The order of the levels of a spiked oscillator

In the continuum in three dimensions, H = −∇² + V(r) (ħ = 1, mass ½), with V(r) = r² + 10/r^(5/2). A level's label starts with its number of radial nodes plus one. In what order do the lowest levels come, and how short a proof does each step have?

Bounds are rounded outwards (lower ones down, upper ones up), and each staircase's heights away from the curve that it bounds, sometimes with an extra margin. Gaps between levels come from the printed numbers.

At a fixed energy ε, the reduced radial function obeys w″ = Qw, with Q = ℓ(ℓ + 1)/r² + (V − ε). By Sturm's theorem its zeros count the sector's levels below ε, and raising Q can only remove zeros. So a staircase above Q can prove that one level is below ε, and a staircase below Q that the next is above. The table lists consecutive levels from a validated integration, with the running number of states, not counting spin. It then gives the uncertified kinetic energy, the gap to the next level, between the middles of their intervals and relative to the lower one's kinetic energy, a separating ε, and the fewest steps found for the two staircases, with at most 60 each and round radii.

level | E between | states | ⟨T⟩ | gap | ε | steps
1s | 7.735 and 7.736 | 1 | 1.14 | 52% | 8 | 24 + 13
1p | 8.330 and 8.331 | 4 | 1.70 | 63% | 8.9 | 13 + 8
1d | 9.403 and 9.404 | 9 | 2.61 | 54% | 10.1 | 11 + 5
1f | 10.800 and 10.801 | 16 | 3.68 | 30% | 11.4 | 12 + 19
2s | 11.906 and 11.907 | 17 | 3.20 | 15% | 12.2 | 41 + 23
1g | 12.4016 and 12.4017 | 26 | 4.79 | 1.6% | – | none found
2p | 12.4774 and 12.4775 | 29 | 3.73 | 28% | 13 | 23 + 19
2d | 13.516 and 13.517 | 34 | 4.62 | 13% | 13.9 | 32 + 19
1h | 14.128 and 14.129 | 45 | 5.89 | – | – | –

Two of these pairs of staircases are written out below. On a step of height ±k², let a be k times its length. Then y = w′/w becomes k(y + k tanh a)/(k + y tanh a) for +k², and k(y − k tan a)/(k + y tan a) for −k². w starts at zero, and the last step adds a zero if it's entered with y < −k. A wall is an infinitely high step, which starts w at zero or ends the count. Each row gives the radius where a step ends, its height (proved in interval arithmetic), a, the new y and the zeros so far. The proof itself uses unrounded a and y.

For 1p < 8.9, Q = 10/r^(5/2) + 2/r² − 8.9 + r², and a staircase above Q must give at least one zero:
r | height | a | y | zeros
0.71 | wall | – | ∞ | 0
0.99 | 19.12 | 1.224 | 5.200 | 0
1.2 | 4.38 | 0.4395 | 2.992 | 0
1.4 | 0.27 | 0.1039 | 1.908 | 0
1.6 | −1.6 | 0.2530 | 1.138 | 0
2.1 | −2.47 | 0.7858 | −0.2525 | 0
2.3 | −1.98 | 0.2814 | −0.6953 | 0
2.5 | −1.31 | 0.2289 | −1.121 | 0
2.7 | −0.5 | 0.1414 | −1.577 | 0
2.9 | 0.45 | 0.1342 | −2.167 | 0
3.2 | 2.09 | 0.4337 | −4.066 | 0
4.1 | 8.33 | 2.598 | 3.081 | 1
∞ | wall | – | – | 1

For 1d > 8.9, Q = 10/r^(5/2) + 6/r² − 8.9 + r², and a staircase below Q must give no zeros:
r | height | a | y | zeros
1.05 | 6.49 | 2.675 | 2.572 | 0
1.3 | 1.52 | 0.3082 | 1.811 | 0
1.55 | −0.66 | 0.2031 | 1.127 | 0
2.4 | −1.64 | 1.089 | −0.4923 | 0
2.65 | −0.98 | 0.2475 | −0.8491 | 0
2.95 | −0.15 | 0.1162 | −1.202 | 0
3.4 | 1.16 | 0.4847 | −1.441 | 0
∞ | 3.64 | – | k ≈ 1.908 | 0

For 1f < 11.4, Q = 10/r^(5/2) + 12/r² − 11.4 + r², and a staircase above Q must give at least one zero:
r | height | a | y | zeros
0.92 | wall | – | ∞ | 0
1.25 | 15.95 | 1.318 | 4.610 | 0
1.45 | 3.57 | 0.3779 | 2.814 | 0
1.65 | 0.37 | 0.1217 | 1.851 | 0
1.85 | −1.41 | 0.2375 | 1.135 | 0
2.45 | −2.32 | 0.9139 | −0.4271 | 0
2.65 | −1.79 | 0.2676 | −0.8700 | 0
2.85 | −1.07 | 0.2069 | −1.320 | 0
3.1 | 0.05 | 0.05590 | −1.951 | 0
3.5 | 2.27 | 0.6027 | −3.770 | 0
4.4 | 8.83 | 2.674 | 3.220 | 1
∞ | wall | – | – | 1

For 2s > 11.4, Q = 10/r^(5/2) − 11.4 + r², and a staircase below Q must give at most one zero:
r | height | a | y | zeros
0.62 | 22.02 | 2.909 | 4.721 | 0
0.77 | 8.41 | 0.4350 | 3.545 | 0
0.89 | 2.77 | 0.1997 | 2.728 | 0
1 | −0.41 | 0.07043 | 2.063 | 0
1.1 | −2.32 | 0.1523 | 1.514 | 0
1.2 | −3.63 | 0.1905 | 0.9943 | 0
1.3 | −4.53 | 0.2128 | 0.4853 | 0
1.45 | −5.35 | 0.3470 | −0.3263 | 0
2.3 | −5.87 | 2.059 | 3.376 | 1
2.5 | −4.87 | 0.4414 | 1.355 | 1
2.65 | −4.14 | 0.3052 | 0.5898 | 1
2.8 | −3.51 | 0.2810 | 0.04493 | 1
2.95 | −2.8 | 0.2510 | −0.3815 | 1
3.1 | −2.03 | 0.2137 | −0.7333 | 1
3.2 | −1.2 | 0.1095 | −0.9217 | 1
3.4 | −0.62 | 0.1575 | −1.286 | 1
3.6 | 0.62 | 0.1575 | −1.561 | 1
3.9 | 1.96 | 0.4200 | −1.803 | 1
∞ | 4.14 | – | k ≈ 2.035 | 1